Blume–Capel model on the layered tetragonal lattice, with J₁, J₂, h and D

The infinite layered tetragonal lattice consists of the integer points (x, y, z), with metric R² = 2x² + 2y² + 3z². Each site has a spin S = 0 or ±1, and H = Σ J SᵢSⱼ + Σ D Sᵢ² − Σ h Sᵢ, counting each pair once, with couplings labelled by symmetry class.

class | R² | example | pairs per site
1 | 2 | (0,0,0) to (1,0,0) | 2
2 | 3 | (0,0,0) to (0,0,1) | 1

Bound the ground-state energy per site, E₀, for (J₁, J₂, h, D) = (3, 1, 13, 3), (8, −2, 27, 9), (−5, 2, 1, 4) and (3, −1, 2, 1).

With spatial averages M = ⟨S⟩, Q = ⟨S²⟩ and C = ⟨SᵢSⱼ⟩, the energy per site is E = 2J₁C₁ + J₂C₂ − hM + DQ. An inequality that holds in every state of a small cluster can be averaged over all the cluster's symmetry images. That makes it a linear constraint on these moments in any configuration, periodic or not. Below, a, b, c, … are the values on a cluster's sites, in order, and brackets give the classes of their pairs. Each step adds a constraint that the last optimum violates, and minimizes E again. The steps were picked from a wider search, with the final certificate known.

For (3, 1, 13, 3), E = −13M + 3Q + 6C₁ + C₂. Term by term, E ≥ −20 at the moments (M, Q, C₁, C₂) = (1, 0, −1, −1).
On the site a (0,0,0), the integer N = a has ⟨N⟩ = M and ⟨N²⟩ = Q, so N(N−1) ≥ 0 gives L₁ = −M + Q ≥ 0. It was −1 at the last optimum; now linear programming gives E ≥ −17 at (1, 1, −1, −1).
On (0,0,0), (1,0,0) [in class 1], (a+b−1)(a+b−2) ≥ 0 gives L₂ = 1 − 3M + Q + C₁ ≥ 0. It was −2; now E ≥ −25/3 at (1/3, 1, −1, −1).
On the sites of L₂, (a+b)(a+b−1) ≥ 0 gives L₃ = −M + Q + C₁ ≥ 0. It was −1/3; now E ≥ −15/2 at (1/2, 1, −1/2, −1).
On (0,0,0), (0,0,1) [in class 2], (a+b)(a+b−1) ≥ 0 gives L₄ = −M + Q + C₂ ≥ 0. It was −1/2; now E ≥ −7 at (1/2, 1, −1/2, −1/2).
On the sites of L₂, −a − b + ab ≥ −1 in all 3² states, so L₅ = 1 − 2M + C₁ ≥ 0. It was −1/2; now E ≥ −5 at (1/2, 1/2, 0, 0).
The certificate is E + 5 = L₁ + L₃ + L₄ + 5L₅, in which no term is negative. From above, a search of periodic cells suggests S = +1 where x + y + z ≡ 0 mod 2; otherwise S = 0 (2-site cell). Per cell SᵢSⱼ sums to 0 over 4 and 0 over 2 pairs, which matches the optimum, so E₀ = −5.
Relative to the ordering energy (a uniformly random configuration’s energy minus this one’s), 2 + 5 = 7, the gap went 214%, 171%, 48%, 36%, 29%, 0, and dropping one constraint reopens it to 14% (L₃), 14% (L₄) or 29% (L₅). Dropping just L₁ costs nothing. For general couplings the multipliers are (h + D − 4J₁ − 2J₂)/2 on L₁, (4J₁ − h + D)/2 on L₃, J₂ on L₄ and (h − D)/2 on L₅. Varying J₂ alone, the proof holds for 0 ≤ J₂ ≤ 2. Below 0 the structure is beaten by S = +1 where x + y ≡ 0 mod 2; otherwise S = 0 (2-site cell), with moments (1/2, 1/2, 0, 1/2). Above 2 it is beaten by S = −1 where x + y + z ≡ 0 mod 2; otherwise S = +1 (2-site cell), with moments (0, 1, −1, −1).

For (8, −2, 27, 9), E = −27M + 9Q + 16C₁ − 2C₂. With L₁ to L₅, E ≥ −11 at (1/2, 1/2, 0, 1).
On the sites of L₄, (a−b)(a−b−1) ≥ 0 gives L₆ = Q − C₂ ≥ 0. It was −1/2; now E ≥ −10 at (1/2, 1/2, 0, 1/2).
The certificate is E + 10 = L₁ + 6L₃ + 10L₅ + 2L₆. Take S = +1 where x + y ≡ 0 mod 2; otherwise S = 0 (2-site cell). Per cell SᵢSⱼ sums to 0 over 4 and 1 over 2 pairs, which matches the optimum, so E₀ = −10.
Relative to the ordering energy, 6 + 10 = 16, the gap went 6.3%, 0, and dropping one constraint reopens it to 38% (L₃), 28% (L₅) or 6.3% (L₆). Dropping just L₁ costs nothing. The simpler choice of S = +1 everywhere has moments (1, 1, 1, 1), so the certificate's nonzero term is L₃ = 1, and it lies 6·1 = 6 above the lower bound.

For (−5, 2, 1, 4), E = −M + 4Q − 10C₁ + 2C₂. With L₁ to L₆, E ≥ −11 at (−1, 0, 1, −1).
On the sites of L₂, (a−b)(a−b−1) ≥ 0 gives L₇ = Q − C₁ ≥ 0. It was −1; now E ≥ −8 at (0, 1, 1, −1).
The certificate is E + 8 = L₄ + 3L₇ + 7(1 − C₁) + (1 + C₂). Take S = −1 where z ≡ 0 mod 2; otherwise S = +1 (2-site cell). Per cell SᵢSⱼ sums to 4 over 4 and −2 over 2 pairs, which matches the optimum, so E₀ = −8.
Relative to the ordering energy, 8/3 + 8 = 32/3, the gap went 28%, 0, and dropping one constraint reopens it to 9.4% (L₄) or 28% (L₇). As M = −L₄ + L₇ − (1 − C₁) + (1 + C₂), any configuration within ε of E₀ has −ε ≤ M ≤ ε.

For (3, −1, 2, 1), E = −2M + Q + 6C₁ − C₂. With L₁ to L₇, E ≥ −6 at (0, 1, −1, 1).
The certificate is E + 6 = 2L₃ + (1 − Q) + 4(1 + C₁) + (1 − C₂). Take S = −1 where x + y ≡ 0 mod 2; otherwise S = +1 (2-site cell). Per cell SᵢSⱼ sums to −4 over 4 and 2 over 2 pairs, which matches the optimum, so E₀ = −6.
For general couplings the multipliers are h on L₃, h − D on (1 − Q), 2J₁ − h on (1 + C₁) and −J₂ on (1 − C₂). Varying h alone, the proof holds for 1 ≤ h ≤ 6.

The searches whose results were kept took 0.1 s.